Bound states of a network with five attractive vertices and four leads

The wires are AB, AC, FH, GJ, MN of length 1; CD, CE, FG, HI, IK of length 2; EF, IL, JN, KM of length 3. Half-infinite leads start at A, C, G and I. A continuous ψ has the energy ∫ψ′² + Σαψ(vertex)², with α = −1 at J; α = −1/2 at C, E, G and M; α = 0 at A, B and L; α = 1 at I and N; α = 2 at D and K; α = 3 at F and H. Count the levels λ = −κ² below the continuum, and bound them.

Bounds on λ and κ are rounded outwards (lower ones down, upper ones up), and for the supersolution κ coth κℓ is rounded down and κ/sinh κℓ up. Percentages and factors come from the printed bounds, and are rounded up.

For given vertex values, named after the vertices, the least energy is approached with ψ linear on the wires and nearly constant on the leads:

2A² + B² + 3C²/2 + 5D²/2 + E²/3 + 29F²/6 + G² + 9H²/2 + 7I²/3 + J²/3 + 17K²/6 + L²/3 + 5M²/6 + 7N²/3 − 2AB − 2AC − CD − CE − 2EF/3 − FG − 2FH − 2GJ − HI − IK − 2IL/3 − 2JN/3 − 2KM/3 − 2MN
= (B − A)² + (A − C)² + (5/2)(D − C/5)² + (2/5)(C − 5E/4)² − (7/24)(E + 8F/7)² + (1/3)(L − I)² + (73/14)(F − 7G/73 − 14H/73)² + (139/146)(G − 14H/139 − 146J/139)² + (1195/278)(H − 139I/1195 − 28J/1195)² + (4641/2390)(I − 4J/663 − 1195K/4641)² − (159/221)(J + 2K/477 + 221N/477)² + (27092/10017)(K − 3339M/27092 + 7N/13546)² + (64391/81276)(M − 81262N/64391)² + (78942/64391)N².

With two negative squares, there are exactly two negative levels.

Cutting every wire at its midpoint lowers all levels, and forcing ψ = 0 at a vertex's neighbours raises the lowest. Either way, each attractive vertex is left at the centre of a star, whose κ solves one equation.

vertex | cut star | pinned star
C | κ[1 + tanh(κ/2) + 2 tanh(κ)] = 1/2, κ ≤ 0.292 | unbound: Σ1/ℓ = 2 ≥ 1/2
E | κ[tanh(κ) + tanh(3κ/2)] = 1/2, κ ≤ 0.475 | unbound: Σ1/ℓ = 5/6 ≥ 1/2
G | κ[1 + tanh(κ/2) + tanh(κ)] = 1/2, κ ≤ 0.336 | unbound: Σ1/ℓ = 3/2 ≥ 1/2
J | κ[tanh(κ/2) + tanh(3κ/2)] = 1, κ ≤ 0.816 | unbound: Σ1/ℓ = 4/3 ≥ 1
M | κ[tanh(κ/2) + tanh(3κ/2)] = 1/2, κ ≤ 0.538 | unbound: Σ1/ℓ = 4/3 ≥ 1/2

So λ₁ ≥ −0.666. No pinned star binds, though the network does.

For given vertex values, the least energy plus κ²∫ψ² is a quadratic form. Its matrix Q has the diagonal α + κ×(leads) + Σκ coth κℓ and the off-diagonals −κ/sinh κℓ. At κ = 0.48, (κ coth κℓ, κ/sinh κℓ) is (1.075, 0.963) for ℓ = 1; (0.644, 0.431) for ℓ = 2; (0.537, 0.241) for ℓ = 3. Rounded down and applied to (1, 1, 1, 1, 2, 3, 30, 1, 1, 51, 1, 1, 8, 8), Q gives

A: 2.630×1 − 0.963×(1 + 1) = 0.704
B: 1.075×1 − 0.963×1 = 0.112
C: 2.343×1 − 0.963×1 − 0.431×(1 + 2) = 0.087
D: 2.644×1 − 0.431×1 = 2.213
E: 0.681×2 − 0.431×1 − 0.241×3 = 0.208
F: 5.256×3 − 0.241×2 − 0.431×30 − 0.963×1 = 1.393
G: 1.699×30 − 0.431×3 − 0.963×51 = 0.564
H: 4.719×1 − 0.963×3 − 0.431×1 = 1.399
I: 3.305×1 − 0.431×(1 + 1) − 0.241×1 = 2.202
J: 0.612×51 − 0.963×30 − 0.241×8 = 0.394
K: 3.181×1 − 0.431×1 − 0.241×8 = 0.822
L: 0.537×1 − 0.241×1 = 0.296
M: 1.112×8 − 0.241×1 − 0.963×8 = 0.951
N: 2.612×8 − 0.241×51 − 0.963×8 = 0.901

Such a positive vector with no negative row (a supersolution) makes Q positive semidefinite, so λ₁ ≥ −0.2304. In general Q has one negative pivot for each level below −κ². Take the pivots from A to N.

At κ = 0.469 they are 2.61, 0.717, 1.79, 2.53, 0.558, 5.13, 1.64, 4.53, 3.23, 0.035, 3.11, 0.510, 1.08, 0.025, and at 0.468 the negative one is N's −0.080, so −0.21997 ≤ λ₁ ≤ −0.21902.
At κ = 0.137 they are 2.15, 0.544, 0.813, 2.21, 0.024, 0.437, 0.598, 0.127, 0.588, −120, 2.76, 0.307, 0.820, 1.15, and at 0.136 the negative ones are G's −2.4 and J's −0.0085, so −0.01877 ≤ λ₂ ≤ −0.01849.

Against those upper bounds, κ² of the deepest cut stars overstates the binding energies by at most a factor of 3.1 and a factor of 16, and the supersolution, with κ set just above the numerical ground state's, overstates the first by at most 5.2%.